Using the spin of an open shell in a 2-RDM bound: 5 electrons in 6 orbitals of BeO⁺ at 1.70 Å

BeO⁺, with its nuclei 1.70 Å apart along z. We keep 5 electrons in 6 localized ROHF/cc-pVDZ orbitals of the doublet, and freeze the other 6. Filled in the mean field: 1 = px(O), 2 = σ(Be–O). Half filled: 3 = py(O). Empty: 4 = sp(Be), 5 = py(Be), 6 = σ*(Be–O).

H = Σ h_pq E_pq + ½ Σ (pq|rs)(E_pq E_rs − δ_qr E_ps), where E_pq = a_p†a_q + b_p†b_q, and a and b annihilate up and down electrons. Our bounds are for this finite model, defined by these rounded integrals, with h_pq = h_qp, (pq|rs) = (qp|rs) = (rs|pq) and all others zero. All energies are in millihartree.
h11 = −3292, h22 = −3641, h33 = −3370, h44 = −1443, h55 = −1640, h66 = −2245, h24 = 126, h26 = 619, h35 = 279, h46 = −99
(11|11) = 720, (11|22) = 630, (11|33) = 674, (11|44) = 215, (11|55) = 278, (11|66) = 459, (22|22) = 762, (22|33) = 646, (22|44) = 260, (22|55) = 332, (22|66) = 528, (33|33) = 773, (33|44) = 212, (33|55) = 286, (33|66) = 467, (44|44) = 434, (44|55) = 337, (44|66) = 269, (55|55) = 365, (55|66) = 324, (66|66) = 425
(12|12) = 69, (13|13) = 36, (14|14) = 2, (15|15) = 3, (16|16) = 23, (23|23) = 69, (24|24) = 6, (25|25) = 14, (26|26) = 128, (34|34) = 1, (35|35) = 29, (36|36) = 22, (45|45) = 41, (46|46) = 5, (56|56) = 40
(11|24) = −28, (11|26) = −160, (11|35) = −84, (11|46) = −1, (22|24) = −40, (22|26) = −157, (22|35) = −58, (22|46) = −4, (33|24) = −29, (33|26) = −172, (33|35) = −105, (33|46) = −1, (44|24) = 12, (44|26) = 31, (44|35) = 18, (44|46) = −6, (55|24) = 1, (55|26) = 27, (55|35) = 15, (55|46) = 7, (66|24) = −20, (66|26) = −65, (66|35) = −26, (66|46) = 1
(12|16) = −18, (13|15) = −6, (23|25) = 1, (23|36) = −23, (23|45) = 5, (23|56) = 25, (24|26) = 7, (24|35) = 4, (24|46) = 2, (25|36) = 11, (25|45) = 13, (25|56) = 20, (26|35) = 47, (34|36) = −1, (34|45) = 3, (34|56) = 1, (35|46) = 1, (36|45) = 5, (36|56) = 6, (45|56) = 23

How cheaply can we narrow the window on the energy E of the lowest doublet, and how much comes from its spin alone? The variational 2-RDM (two-electron reduced density matrix) lower bound, or bootstrap, is a semidefinite program. Its unknowns are the one- and two-body moments (expectation values), and it minimizes ⟨H⟩ under conditions that the true state meets. The moments that it finds, the minimizer, need not be those of any state. They can be taken real, and averaged over spin rotations and the changes of orbitals' signs that leave H unchanged. For an open shell, averaging over rotations makes the program smaller but the bound weaker. We start with the sum rules ⟨N⟩ = 5, ⟨E_pq N⟩ = 5⟨E_pq⟩ and ⟨S²⟩ = ¾, and with ⟨O†O⟩ ≥ 0 for every O that removes two electrons (the P condition), adds two (Q) or moves one (G). Our plan from the start is to take the state with Sz = S in place of the average over rotations. In the first step we compare that with some cheap conditions, and then we set a target for the gap. At each later step we try further conditions, going on to larger ones, up to a limit, if none gains much. We shortlist them by their results, and from that list keep the cheapest that meets the target, or else the cheapest that gains at least half as much as the best.

For orbital 1, say, α1 = a1†a1, β1 = b1†b1, α1′ = 1 − α1, n1 = E11, m1 = 2 − n1, q1 = n1 − 1, S1 is its spin, and z1, s1 and d1 project on zero, single and double occupation. A configuration lists the number of electrons in each orbital. The upper bound comes from a truncated configuration-interaction (CI) trial state, here CI in the configurations 122000, 121010, 111011, 102002, 120020, 112001, 120002, 111110, 102101, 112100, 110021 and 102020, at −10858.269. Its main configurations, with their weights rounded down, are 122000 94.6%, 121010 3.3%, 111011 0.87%, 102002 0.61%, 120020 0.18%, 112001 0.17%. We build several such states with the help of full CI, which is affordable here, and pick one with a small error. Full CI also guides the search, by showing how much is left to gain. Numbers are computed in floating point unless they are called proved. Proved bounds are rounded outwards. Unproved energies and gains can be off by 1 in their last digit, as we round them so that they add up. Working uses the printed numbers, an expectation value given without working uses the unrounded moments, and a 0 may be a small number rounded.

Step 1. P, Q and G give −10861.851, which leaves a gap of 3.582. We show a few of the moments, rounded, in units of 10⁻⁴. We mostly pick ones that differ a lot from the trial state's, or that a test below depends on.
moment | meaning | trial state | minimizer
q1 | excess electrons in px(O) | 0 | 436
s1 | px(O) singly occupied | 10000 | 9558
m2n6 | holes in σ(Be–O) times electrons in σ*(Be–O) | 355 | 445
S1·S5 | spin correlation of px(O) and py(Be) | −99 | −178
S3·S5 | spin correlation of py(O) and py(Be) | −290 | −310
E62 | an electron from σ(Be–O) to σ*(Be–O) | −21 | 7
E12E61 | electrons from σ(Be–O) to px(O) and from px(O) to σ*(Be–O) | 509 | 853
Against the trial state, the minimizer changes the terms of H that move no electrons by +5.25. Among the others, it saves most on moving an electron from σ(Be–O) to σ*(Be–O) (−3.43), then two electrons from σ(Be–O) and py(O) to py(Be) and σ*(Be–O) (−1.49), then a pair from σ(Be–O) to σ*(Be–O) (−1.29).

In this step we search separately for inequalities that involve the total spin, and reserve up to two numbered tests for them, even if other kinds of test promise more. To find the other numbered tests, we scan thousands of simple inequalities and equations at the minimizer, and pick a few that it breaks, favouring short ones with a large estimated gain.

(1) While py(Be) holds one electron, the other orbitals have spin 0 or 1, to make ½ in all. Then S5·S = ½(S² + S5² − (S − S5)²) is ¾ or −¼. So S5·S ≥ −¼ s5.
⟨S5·S⟩ = ⟨¾ s5 + S1·S5 + S2·S5 + S3·S5 + S4·S5 + S5·S6⟩ = ¾(473) + (−178) + 24 + (−310) + (−1) + (−39) ≈ −149
⟨¼ s5 + S5·S⟩ = ¼(473) + (−149) ≈ −31, which is impossible. The trial state gives 35. Mixing in 31/66 ≈ 47% of the trial state would repair it, so alone it can close at most that much of the gap.

(2) An odd number of electrons in σ(Be–O), sp(Be), py(Be) and σ*(Be–O) leaves a net spin. With Y = m2 − n4 − n5 − n6 + 1 and T = S2 + S4 + S5 + S6, Y + 2Tz is odd, so its square is at least 1, and averaging over rotations gives 3Y² + 4T² ≥ 3.
⟨Y²⟩ = ⟨1 + 3 m2 − n4 − n5 − n6 + 2 z2 + 2 d4 + 2 d5 + 2 d6 − 2 m2n4 − 2 m2n5 − 2 m2n6 + 2 n4n5 + 2 n4n6 + 2 n5n6⟩ = 10000 + 3(276) − 23 − 523 − 280 + 2(78) + 2(1) + 2(25) + 2(98) − 2(18) − 2(138) − 2(445) + 2(7) + 2(4) + 2(115) = 9456
⟨T²⟩ = ⟨¾ s2 + ¾ s4 + ¾ s5 + ¾ s6 + 2 S2·S4 + 2 S2·S5 + 2 S2·S6 + 2 S4·S5 + 2 S4·S6 + 2 S5·S6⟩ = ¾(119) + ¾(22) + ¾(473) + ¾(85) + 2(−6) + 2(24) + 2(−65) + 2(−1) + 2(−3) + 2(−39) ≈ 344
⟨3Y² + 4T² − 3⟩ = 3(9456) + 4(344) − 30000 = −256, which is impossible. The trial state gives 121. So alone it can close at most 256/377 ≈ 68% of the gap.

Erdahl's T2 condition is ⟨O†O + OO†⟩ ≥ 0 for any sum O of products of a creator followed by two annihilators. The three-body terms cancel.
(3) This tests the amplitude for moving an electron from σ(Be–O) to σ*(Be–O) with the T2 operators u = a1†a2a6, v = b1†a2b2 and w = b1†a6b6, writing (u,v) for ⟨u†v + vu†⟩.
(u,u) = ⟨α1′α2α6 + α1α2′α6′⟩ = ⟨¼ m2 + ¼ n6 + ¼ q1m2 − ¼ q1n6 − ¼ m2n6 − ⅓ S1·S2 − ⅓ S1·S6 + ⅓ S2·S6⟩ = ¼(276) + ¼(280) + ¼(−6) − ¼(18) − ¼(445) − ⅓(30) − ⅓(24) + ⅓(−65) ≈ −17.9, which is already impossible
(v,v) = ⟨β1′α2β2 + β1α2′β2′⟩ = ⟨½ − ½ q1 − ½ m2 + z2 + ½ q1m2⟩ = 5000 − ½(436) − ½(276) + 78 + ½(−6) = 4719
(w,w) = ⟨β1′α6β6 + β1α6′β6′⟩ = ⟨½ + ½ q1 − ½ n6 + d6 − ½ q1n6⟩ = 5000 + ½(436) − ½(280) + 98 − ½(18) = 5167
(u,v) = ⟨a6†b1†b2a1⟩ = ⟨⅙ E62 + ⅙ E62q1 + ⅓ E12E61⟩ = ⅙(7) + ⅙(16) + ⅓(853) ≈ 288
(u,w) = ⟨−a1†b6†b1a2⟩ = ⟨−⅙ E62 − ⅙ E62q1 − ⅓ E12E61⟩ = −⅙(7) − ⅙(16) − ⅓(853) ≈ −288
(v,w) = ⟨a6†b6†b2a2⟩ = ⟨½ E62²⟩ = ½(−1625) = −812.5
For O = 20u − v + w, (O,O) = 400(−17.9) + 4719 + 5167 − 40(288) + 40(−288) − 2(−812.5) = −18689, which is impossible. The trial state gives 4390.

T1 is like T2, but for products of three annihilators. Three sets in braces give the orbitals for each of O's three factors. Doublet or quartet limits O to that spin. We can ask that a few orbitals have a positive reduced density matrix, with only the electron numbers and spins that the other orbitals can complete. Its higher moments are new unknowns, shared with any other condition on those orbitals.
A condition's cost is its number of Lagrange multipliers: one for an equation or inequality, and r(r + 1)/2 for each spin block with r rows, which makes 2034 for P, Q and G. Its least eigenvalue is that of its matrix at the current minimizer, in the moments' units, with a row for each distinct product of operators. Its gain is the rise in the bound when we add it and solve again. A density matrix has a row for each allowed state. Higher moments are chosen to make the least eigenvalue as large as possible, even where kept conditions share them.
Instead of averaging over rotations, we can take the member |ψ⟩ of the multiplet with Sz = S. Its up and down moments are then separate unknowns, the sum rules say that N↑ − 3, N↓ − 2 and S₊ = Σ a_p†b_p annihilate it, and each block has one change in Sz instead of one spin.
To search for good orbitals for a type of condition, we estimate the gains of many choices, solve with up to three of the most promising, and list the best. Other candidates may just take the orbitals of a numbered test. In all we solve with 13 conditions, and list 10.
condition | cost | least eigenvalue | gain
(2) alone | 1 | – | 0.358
(1) alone | 1 | – | 0.017
(1) for every choice of orbitals | 6 | – | 0.017
(3) for every choice of orbitals | 60 | – | 0.539
density matrix of {1,2,6} | 104 | −7.8 | 1.333
T2 on {2,6}†{2,6}{1,3,5} | 378 | −85 | 1.248
T1 on {1,2,6}{2,3,6}{1,3,5,6} | 650 | −68 | 1.720
quartet T2 on {2,3,5,6}†{2,4,5,6}{3,4,5,6} | 820 | −28 | 0.744
density matrix of {2,4,5,6} | 846 | −0.32 | 0.794
P, Q and G for Sz = S | 5772 | – | 2.630
Taking Sz = S gains most in this table, but we put a low cap on the others' cost. Adding all of T1 instead would gain 2.460 at a cost of 2695. As planned, we take Sz = S from now on, and the gap falls to 0.952. We set a target of 0.3.

Step 2.
moment | meaning | trial state | minimizer
q1 | excess electrons in px(O) | 0 | 113
s1 | px(O) singly occupied | 10000 | 9887
q1m3 | excess electrons in px(O) times holes in py(O) | 0 | 131
α1 − β1 | spin density of px(O) | 9945 | 9821
α3 − β3 | spin density of py(O) | 132 | 264

(4) In a doublet, the spins of σ(Be–O) and σ*(Be–O) are correlated equally along every axis, since 3 S2z S6z − S2·S6 has spin 2, which can't couple ½ to ½.
⟨3 S2z S6z − S2·S6⟩ = ⟨−½ α2′α6 + ½ β2′α6 + ½ α2′β6 + a2†b6†b2a6 − ½ β2′β6⟩ = −½(111) + ½(80) + ½(68) + 40 − ½(123) = −3, which is impossible.

(5) X = α1 + β1 − β3′ takes integer values, so X(X − 1) ≥ 0.
⟨½X(X − 1)⟩ = ⟨β3′ + α1β1 − α1β3′ − β1β3′⟩ = 445 + 113 − 423 − 146 = −11, which is impossible. The trial state gives 0.

T2′ extends T2 by letting each of its two squares add its own single annihilators, on any of the same orbitals, to O. Braces limit O to some orbitals. Spin-resolved P, Q and G count only the part of O|ψ⟩ whose spin equals its Sz = M ≥ 0. With O′ = [S₊, O] and O″ = [S₊, O′], its squared norm is ⟨O†O⟩ − ⟨O′†O′⟩/(2M + 2) + ⟨O″†O″⟩/(2(2M + 2)(2M + 3)). The quadrupole sum rules say that all two-body operators of spin 2 have zero expectation in a doublet.
We solve with 16 conditions, and list 11.
condition | cost | least eigenvalue | gain
density matrix of {1,3} | 26 | – | 0.146
(5) for every choice of orbitals | 30 | – | 0.147
quadrupole sum rules | 120 | – | 0.164
density matrix of {1,2,6} | 218 | – | 0.203
T1 on {1,2,3,6} | 620 | −12 | 0.210
spin-resolved Q | 786 | −1.2 | 0.019
spin-resolved P | 786 | −3.2 | 0.022
T2′ on {2,4,6}†{1}{1,3,5} | 1164 | −9.9 | 0.141
T2 on {2,3,4,5,6}†{1}{1,3,6} | 1370 | −15 | 0.158
T2 on {1,2,6} | 1422 | −11 | 0.106
spin-resolved G | 3294 | −11 | 0.204
We keep the density matrix of {1,3}, and the gap falls to 0.806.

Step 3.
moment | meaning | trial state | minimizer
q1 | excess electrons in px(O) | 0 | 99
s1 | px(O) singly occupied | 10000 | 9901
α1 − β1 | spin density of px(O) | 9945 | 9838
α3 − β3 | spin density of py(O) | 132 | 249
E62 | an electron from σ(Be–O) to σ*(Be–O) | −21 | −25

(6) In a doublet, the spins of px(O) and py(Be) are correlated equally along every axis, since 3 S1z S5z − S1·S5 has spin 2, which can't couple ½ to ½.
⟨3 S1z S5z − S1·S5⟩ = ⟨½ α1α5 − ½ β1α5 − ½ α1β5 + a1†b5†b1a5 + ½ β1β5⟩ = ½(171) − ½(32) − ½(298) + 73 + ½(0) = −6.5, which is impossible.

We solve with 19 conditions, and list 12. From a long list like this one we also drop some at random, but never the best of all.
condition | cost | least eigenvalue | gain
quadrupole sum rules | 120 | – | 0.123
density matrix of {2,3,6} | 218 | – | 0.107
T1 on {1,2,3,6} | 620 | −7.3 | 0.064
spin-resolved Q | 786 | −1.6 | 0.035
spin-resolved P | 786 | −5.0 | 0.024
T2′ on {1,3}†{2,6}{2,4,6} | 1098 | −7.8 | 0.048
T2 on {3,6}†{2,6}{3,4,6} | 1166 | −14 | 0.092
T2 on {2,3,6} | 1422 | −11 | 0.046
T1 on {1,2,3,6}{1,2,3,6}{2,3,5,6} | 2272 | −11 | 0.194
T1 on {2,3,4,5,6} | 2660 | −12 | 0.324
spin-resolved G | 3294 | −8.6 | 0.133
T2′ on {2,3,5,6}†{2,3,6}{2,3,6} | 3348 | −13 | 0.117
The last addition has raised the gain of spin-resolved Q from 0.019 to 0.035. We keep T1 on {1,2,3,6}{1,2,3,6}{2,3,5,6}, and the gap falls to 0.612.

Step 4. The unit is now 10⁻⁵.
moment | meaning | trial state | minimizer
q1 | excess electrons in px(O) | 0 | 648
s1 | px(O) singly occupied | 100000 | 99348
α1 − β1 | spin density of px(O) | 99447 | 98732
α3 − β3 | spin density of py(O) | 1320 | 2082
E62 | an electron from σ(Be–O) to σ*(Be–O) | −207 | −310
Against the trial state, the minimizer changes the terms of H that move no electrons by +1.94. Among the others, it saves most on moving an electron from σ(Be–O) to σ*(Be–O) (−0.78), then two electrons from σ(Be–O) and py(O) to py(Be) and σ*(Be–O) (−0.66), then an electron from sp(Be) to σ*(Be–O) (−0.28).

(7) In a doublet, the spins of px(O) and py(O) are correlated equally along every axis, since S1·S3 − 3 S1z S3z has spin 2, which can't couple ½ to ½.
⟨S1·S3 − 3 S1z S3z⟩ = ⟨½ α1α3′ − ½ β1α3′ − ½ α1β3′ − a1†b3†b1a3 + ½ β1β3′⟩ = ½(1786) − ½(31) − ½(3659) − (−496) + ½(858) = −27, which is impossible.

We solve with 12 conditions, and list 9.
condition | cost | least eigenvalue | gain
T2 on {1,2} | 116 | −19 | 0.003
quadrupole sum rules | 120 | – | 0.080
T2′ on {2,4,6}†{5}{2,6} | 744 | −10 | 0.010
spin-resolved Q | 786 | −8.9 | 0.012
spin-resolved P | 786 | −15 | 0.013
T2′ on {1,2,4} | 1896 | −20 | 0.003
spin-resolved G | 3294 | −53 | 0.064
all of T1 | 8610 | −33 | 0.180
T2′ on {2,3,5,6}†{2,3,6}{2,3,5,6} | 9156 | −23 | 0.037
We keep all of T1, and the gap falls to 0.432.

Step 5.
moment | meaning | trial state | minimizer
q1 | excess electrons in px(O) | 0 | 267
s1 | px(O) singly occupied | 100000 | 99731
α1 − β1 | spin density of px(O) | 99447 | 99150
α3 − β3 | spin density of py(O) | 1320 | 1634
E62 | an electron from σ(Be–O) to σ*(Be–O) | −207 | −338

(8) In a doublet, the spins of py(Be) and σ*(Be–O) are correlated equally along every axis, since S5·S6 − 3 S5z S6z has spin 2, which can't couple ½ to ½.
⟨S5·S6 − 3 S5z S6z⟩ = ⟨−½ α5α6 + ½ β5α6 + ½ α5β6 − a5†b6†b5a6 − ½ β5β6⟩ = −½(144) + ½(354) + ½(289) − 169 − ½(181) = −10, which is impossible.

We solve with 13 conditions, and list 11.
condition | cost | least eigenvalue | gain
quadrupole sum rules | 120 | – | 0.028
spin-resolved Q | 786 | −1.9 | 0.002
spin-resolved P | 786 | −2.8 | 0.000
density matrices of {1,2,3}, {1,2,4}, {1,2,5} and {1,2,6} | 872 | – | 0.000
T2 on {1,2,3} | 1422 | 5.0 | 0.000
T1 on {1,2,3,4,5} | 2660 | 0.24 | 0.000
spin-resolved G | 3294 | −19 | 0.015
T2 on {2,4,5,6} | 8432 | −3.2 | 0.001
T2 on {2,3,5,6}†{2,3,4,5,6}{2,3,4,5,6} | 21380 | −14 | 0.048
T2 on {1,2,3,4,5,6}†{1,2,3,5,6}{1,2,3,5,6} | 47970 | −16 | 0.035
T2 on {1,2,3,5,6}†{2,3,5,6}{1,2,4,5,6} | 55820 | −20 | 0.123
We keep T2 on {1,2,3,5,6}†{2,3,5,6}{1,2,4,5,6}, and the gap falls to 0.309.

We stop here, as the conditions have grown too costly.

The bound falls short of the target. All three spin-resolved conditions and the quadrupole sum rules, in place of our additions, would leave 0.640. Leaving out each addition in turn would lose 0.000, 0.000, 0.014 and 0.123. For comparison, P, Q and G for Sz = S would leave 0.432 with all of T1 at a cost of 8610, or 0.204 with all of T2′ at a cost of 109632.

For the conditions that we kept, the Lagrange multipliers write H as a constant plus terms with nonnegative expectation values (a sum-of-squares certificate, too long to print). Rounding them and the trial state, checking in exact arithmetic and rounding the result outwards proves −10858.578 ≤ E ≤ −10858.268.
Evaluating the certificate in the trial state shows where the remaining gap is, rounded so as to add up: 0.032 in P, 0.009 in Q, 0.110 in G, 0.013 in all of T1 and 0.145 in T2 on {1,2,3,5,6}†{2,3,5,6}{1,2,4,5,6}. The other conditions have under 0.001 each. Full CI gives −10858.468, so 0.199 of the gap is the trial state's own error.